Contact forces on a line: energy bounds for ABCD with masses 4 : 6 : 1 : 1

Particles on a continuous line, at zero total momentum, have H = Σpᵢ²/2mᵢ − Σgᵢⱼ δ(xᵢ − xⱼ), with ħ = 1, masses m_A = 4, m_B = 6, m_C = 1 and m_D = 1, and couplings g_AB = 3, g_AC = 3, g_AD = 4, g_BC = 1, g_BD = 0 and g_CD = 0. Bound the bottom E of the spectrum of ABCD, and test its stability.

Bounds given as decimals are rounded outwards (lower ones down, upper ones up), and decimal values of ε down. Percentages come from the printed numbers.

Pairs. If the kinetic energy is shared out as Σaᵢⱼpᵢⱼ², with pᵢⱼ conjugate to xᵢ − xⱼ, each attractive pair contributes at least −g²/4a. With μ the reduced mass, the naive a = 1/(6μ) drops the pairs' overall motion, and Hall and Post's a = (mᵢ + mⱼ)/(2μΣm) does not. Their optimized version also mixes spectators' momenta into each pᵢⱼ (particles are numbered alphabetically). Percentages are gaps to the best upper bound, relative to its size.
The attractive pairs AB, AC, AD and BC get a = (5/72, 5/24, 5/24, 7/36) and E ≥ −162/5 − 54/5 − 96/5 − 9/7 = −2229/35 (169%), or a = (25/144, 25/96, 25/96, 49/144) and E ≥ −324/25 − 216/25 − 384/25 − 36/49 ≥ −37.70 (59%). With p₁₂ = (p₁ − p₂)/2 + (1/34)p₃ + (2/17)p₄, p₁₃ = (p₁ − p₃)/2 + (9/22)p₂ + (147/352)p₄, p₁₄ = (p₁ − p₄)/2 + (11/26)p₂ + (70/169)p₃ and p₂₃ = (p₂ − p₃)/2 + (71/178)p₁ + (139/356)p₄, the shares can be a = (0.19951, 0.45247, 0.59202, 0.15328), rounded down, and E ≥ −24.64 (4.1%).

Orderings. Cut space into the orderings of the particles, and split each contact's g into shares y and y′ for the two orderings that meet there. In one ordering, give the particles numbers u that step up by y from left to right. Completing the squares |∂ᵢΨ + 2mᵢuᵢΨ|², with Σmu shifted to 0, absorbs those shares and leaves the energy ε = −2[Σmu² − (Σmu)²/Σm], so E ≥ min ε. One choice is y = g/2. Another is Barta's, 2mᵢuᵢ = −∂ᵢ ln ψ for ψ = exp(−Σκᵢⱼ|xᵢ − xⱼ|) with κ = μg, and then ε is ψ's local energy. Mirror images are counted together.
Here κ = 36/5 (AB), 12/5 (AC), 16/5 (AD), 6/7 (BC), 0 (BD) and 0 (CD).
ordering | ε for y = g/2 | 2mu from ψ | its ε
ABCD | −89/6 | −64/5, 222/35, 114/35, 16/5 | −1199/35
ABDC | −12 | −64/5, 222/35, 16/5, 114/35 | −1199/35
ACBD | −491/24 | −64/5, 54/35, 282/35, 16/5 | −161/5
ACDB | −12 | −64/5, 54/35, 16/5, 282/35 | −161/5
ADBC | −185/8 | −64/5, 16/5, 222/35, 114/35 | −1199/35
ADCB | −185/6 | −64/5, 16/5, 54/35, 282/35 | −161/5
BACD | −30 | −282/35, 8/5, 114/35, 16/5 | −16.16
BADC | −233/6 | −282/35, 8/5, 16/5, 114/35 | −16.16
BCAD | −923/24 | −282/35, −54/35, 32/5, 16/5 | −421/25
BDAC | −827/24 | −282/35, −16/5, 8, 114/35 | −23.84
CABD | −45/2 | −114/35, −8, 282/35, 16/5 | −23.84
CBAD | −59/2 | −114/35, −222/35, 32/5, 16/5 | −18.90
Halving is limited by BADC, where u = (0, 3/2, 7/2, 7/2) and E ≥ −2[67/2 − 13²/12] = −233/6 (64%). Barta's choice is limited by ABCD, and gives E ≥ −1199/35 (45%).

Best shares. Maximizing min ε, with y + y′ ≥ g at each contact, is a convex problem, whose solution is rounded here. The last column compares its multipliers with the orderings' probabilities in the best one-term trial state, each rounded so that they add up to 1.
ordering | y | ε | probability
ABCD | 1.7, 1.08, −0.03 | −24.03 | 0.093 / 0.078
ABDC | 1.75, 0.96, 0.03 | −24.06 | 0.095 / 0.080
ACBD | 2.04, −0.08, 0.77 | −23.79 | 0.055 / 0.047
ACDB | 2.06, 0.67, −0.77 | −23.85 | 0.021 / 0.019
ADBC | 2.72, −0.96, 0.93 | −23.94 | 0.067 / 0.054
ADCB | 2.62, −0.67, 0.07 | −23.88 | 0.024 / 0.021
BACD | 1.3, 1.34, 0.11 | −23.90 | 0.092 / 0.105
BADC | 1.25, 1.52, −0.11 | −23.87 | 0.096 / 0.108
BCAD | −0.05, 1.66, 1.38 | −23.96 | 0.060 / 0.070
BDAC | −0.89, 2.48, 0.94 | −23.95 | 0.064 / 0.066
CABD | 0.96, 1.58, 0.89 | −23.88 | 0.163 / 0.168
CBAD | 1.05, 1.42, 1.28 | −23.97 | 0.170 / 0.184
So E ≥ −24.06, and with six decimals in y, E ≥ −23.93 (1.1%, 0.1 s).

Upper bounds. The state exp(−Σ c × gap between neighbours) is continuous if each rate c depends only on the two groups that the gap separates, and an ordering then has weight Π1/c, as does its mirror image.
Barta's ψ has c = 64/5 (A|BCD), 282/35 (B|ACD), 114/35 (C|ABD), 16/5 (D|ABC), 226/35 (AB|CD), 394/35 (AC|BD) and 48/5 (AD|BC), and the weighted mean of its unrounded ε gives E ≤ −23.23. Rates (12, 8.9, 3.4, 3.5, 6.7, 11, 10) give −23.48, and a sum of six such terms gives −23.66 (4.6 s).

Result. The same method bounds the fragments, whose energies are the break-up thresholds. For the whole cluster, −23.93 ≤ E ≤ −23.66. The thresholds obey E(ABD) ≥ −17.72, E(ABC) ≥ −16.98, E(CD) + E(AB) ≥ −10.80 and E(ACD) ≥ −10.10, and the rest are no lower than the last, so ABCD is stable by at least 5.9.